Barta's bound for the Heisenberg model on a 14-site fragment of the honeycomb lattice

For 14 spins 1/2, H = Σ Sᵢ·Sⱼ over 15 bonds: 1–3, 2–4, 3–4, 3–6, 4–7, 5–6, 6–9, 7–8, 7–10, 9–10, 9–11, 10–12, 11–13, 12–14, 13–14. Bound the lowest energy E with total Sᶻ = 0, and the step from E to the lowest energy with Sᶻ = 1.

Bounds are rounded outwards (lower ones down, upper ones up) unless marked “about”. Errors and the step's range come from the printed bounds.

Rotating the sublattice {1,4,6,8,10,11,14} by π about z (Marshall) makes every exchange element −1/2, so E ≥ min Hψ/ψ for any ψ > 0 on the 3432 configurations with 7 spins down. By Lieb–Mattis the ground state has spin (7 − 7)/2 = 0, so E is its energy. If a counts antiparallel bonds, ψ = 1 has Hψ/ψ = 3.75 − a. As a is at most 15 and averages 15×2×7×7/(14×13) = 105/13, −11.25 ≤ E ≤ −4.326.

Take ψ = tᵃ with t = 1.36. Exchanging an antiparallel bond's spins adds −½t^(the change in a) to the diagonal energy. The worst configuration at each a:
a | configurations | down spins of the worst | Hψ/ψ
15 | 2 | {2,3,5,7,9,12,13} | −3.75 − ½(7t⁻² + 2t⁻³ + 6t⁻⁴) ≥ −6.917
13 | 36 | {1,4,5,7,9,12,13} | −2.75 − ½(5 + 5t⁻² + 2t⁻³ + t⁻⁴) ≥ −7.146
12 | 44 | {2,3,5,8,9,10,13} | −2.25 − ½(t + 4 + t⁻¹ + 5t⁻² + t⁻⁴) ≥ −6.796
11 | 266 | {1,2,6,8,9,12,13} | −1.75 − ½(2t² + 4 + 2t⁻¹ + 3t⁻²) ≥ −7.146
10 | 404 | {1,2,5,7,9,10,13} | −1.25 − ½(t³ + t² + 6 + t⁻¹ + t⁻²) ≥ −7.071
9 | 660 | {1,2,5,7,10,12,13} | −0.75 − ½(t⁴ + 2t² + 5 + t⁻²) ≥ −7.081
8 | 732 | {3,4,6,7,9,10,13} | −0.25 − ½(t³ + 4t² + t + 1 + t⁻²) ≥ −6.658
7 | 562 | {1,2,5,9,10,11,12} | 0.25 − ½(t⁴ + 5t² + 1) ≥ −6.585
6 | 452 | {3…8,13} | 0.75 − ½(2t⁴ + 2t² + 2) ≥ −5.521
5 | 208 | {1,3,4,7,8,11,13} | 1.25 − ½(2t⁴ + t³ + 2t²) ≥ −5.279
4 | 48 | {2,4,7…11} | 1.75 − ½(2t⁴ + t³ + t²) ≥ −3.854
3 | 18 | {1,3…8} | 2.25 − ½(2t⁴ + t²) ≥ −2.096
So E ≥ −7.146. Raising t worsens the row a = 11, and lowering it a = 13. Numerically, those values of a hold 30% and 31% of the true state's weight.

For comparison, H is the sum of the stars of 1, 2 and 3 bonds around {1,4,6,8,10,11,14}, with the minima −(1 + 2)/4, −(2 + 2)/4 and −(3 + 2)/4, so E ≥ −2×0.75 − 2×1 − 3×1.25 = −7.25.

The eigenvector certifies −6.35707 ≤ E ≤ −6.35706. Barta's and Rayleigh's bounds, each optimized, with parameters counted after symmetry and errors relative to that upper end:
  tᵃ (1 parameter): −7.146 (12%) and −5.939 (6.6%)
  a factor per bond (9 parameters, 0.1 s): −6.742 (6.1%) and −6.163 (3.1%)
  + pairs at distance 2 (20 parameters, 0.1 s): −6.649 (4.6%) and −6.216 (2.2%)
  + all pairs (42 parameters, 0.3 s): −6.528 (2.7%) and −6.327 (0.47%)
Rayleigh's best t is about 1.587, and at its unrounded value Barta's bound is about −9.8.

With 6 spins down, such functions give [−6.229, −5.92]. So by them alone the singlet–triplet gap lies between −6.229 + 6.327 = 0.098 and −5.92 + 6.528 = 0.608. That sector's eigenvector certifies [−5.95139, −5.95138], and the two eigenvectors narrow the difference to [0.40567, 0.40569].